The order of 2 forms of AsH₂⁺, by two-sided energy bounds

A. AsH₂⁺ lies in the yz plane, with z pointing from As along the bisector of its two equal bonds. It has As–H = 1.54 Å and ∠HAsH = 91°. Its state is the lowest ¹A₁ in C₂v, from 8a₁² 4b₂² 9a₁².
B. AsH₂⁺ lies in the yz plane, with z pointing from As along the bisector of its two equal bonds. It has As–H = 1.52 Å and ∠HAsH = 122°. Its state is the lowest ³B₁ in C₂v, from 8a₁² 4b₂² 9a₁¹ 4b₁¹.

At each geometry Ĥ is the Coulomb Hamiltonian of 6 electrons (28 more are frozen) in 6 orbitals: the highest occupied orbitals of restricted Hartree–Fock in cc-pVTZ, and the virtual combinations that complete the STO-3G space by largest overlap. Its rounded integrals define a finite-basis problem, not the continuum one. Bound the energy differences, in mEh, from k Lanczos steps on each Hartree–Fock (HF) determinant. Bounds are rounded outwards. Widths are taken from the printed bounds; other table entries, intermediate steps and diagnostics use unrounded values.

As exceptions, Ritz differences, bounds on differences and percentages based on them come from bounds that are already rounded. The percentage after “at least” is rounded down.

Count each spectrum from its own HF energy (−2235.056 Eh for A), so that the first Lanczos element is a₁ = 0. Later diagonal elements are a_k, and off-diagonal ones b_k. β is the second level rounded down, proved by an untimed Cholesky factorization of the whole matrix with its lowest state lifted. Percentages are the largest uncertified weights of excitations.
form | HF energy | states | second level | β | largest part of b₁² | b₁ | a₂ | b₂
A | 0 | 56 | 88% 9a₁² → 4b₁² | 233 | 19% 4b₂ 9a₁ → 5b₂ 10a₁ | 217.81 | 1162.07 | 427.48
B | 14.03271 | 51 | 39% 8a₁ → 9a₁ | 321 | 18% 4b₂² → 10a₁² | 188.98 | 1202.56 | 375.67

The lowest Ritz value U is an upper bound, and Temple's U − σ²/(β − U) a lower one. Lehmann's, the best from the same moments, is the lowest level after adding the diagonal element that makes β an eigenvalue. Take k = 2. For A, U = 1162.07/2 − √(1162.07²/4 + 217.81²) ≈ −39.48, with the residual σ = 427.48×39.48/√(217.81² + 39.48²) = 76.24, so Temple gives −39.48 − 76.24²/272.48 ≈ −60.9. Lehmann's extra element is 233 + 427.48²/(1162.07 − 233 + 217.81²/233) = 394.3, which gives −58.2. For B, U = 1202.56/2 − √(1202.56²/4 + 188.98²) ≈ −29.00, with the residual σ = 375.67×29.00/√(188.98² + 29.00²) = 56.98, so Temple gives −29.00 − 56.98²/350.00 ≈ −38.3. Lehmann's extra element is 321 + 375.67²/(1202.56 − 321 + 188.98²/321) = 463.1, which gives −37.3.

To enclose the difference between B and A (uncertified, 26.98), start from that of the HF energies, add a bound on the first one's correlation energy, and subtract the opposite bound on the second's. The correlation energies shown use Lehmann's bound:
k | ms | correlation, A | correlation, B | Ritz difference (no bound) | Temple | Lehmann | width/difference
1 | 0.2 | [−203.7, 0] | [−111.3, 0] | 14.0 | [−97.3, 217.8] | [−97.3, 217.8] | 12
2 | 0.3 | [−58.2, −39.4] | [−37.3, −28.9] | 24.5 | [15.1, 46.1] | [16.1, 43.4] | 1.0
3 | 0.4 | [−46.4, −43.1] | [−32.4, −31.0] | 26.13 | [24.3, 30.4] | [24.7, 29.5] | 0.18
4 | 0.5 | [−44.90, −43.93] | [−31.74, −31.45] | 26.51 | [26.10, 28.13] | [26.22, 27.49] | 0.047
6 | 0.8 | [−44.528, −44.441] | [−31.573, −31.563] | 26.91 | [26.896, 27.119] | [26.900, 26.998] | 0.0036
8 | 0.9 | [−44.513, −44.506] | [−31.569, −31.568] | 26.97 | [26.969, 26.993] | [26.969, 26.978] | 0.00033

Against the uncertified −44.512 and −31.568, the printed upper bounds at k = 4 are off by 0.582 and 0.118, which cancel to 0.464 in their difference. In the enclosure they add, along with Lehmann's 0.388 and 0.172, to 1.26 before its own rounding. The first row to prove that B lies above A is k = 2. Correlation within this space raises the difference by at least 92%.

form | largest weights (uncertified) | correlation, k = 8 | above A | kJ/mol | CCSD(T), kJ/mol
A | 95% RHF | [−44.513, −44.506] | 0 | 0 | 0
B | 97% ROHF | [−31.569, −31.568] | [26.969, 26.978] | [70.80, 70.84] | 89.9

No other symmetry of the same spin in this space falls below these bounds. The last column, uncertified, correlates the valence electrons in all of cc-pVTZ. It puts B 27% above the middle of its interval, an effect of the small space that the bounds do not cover.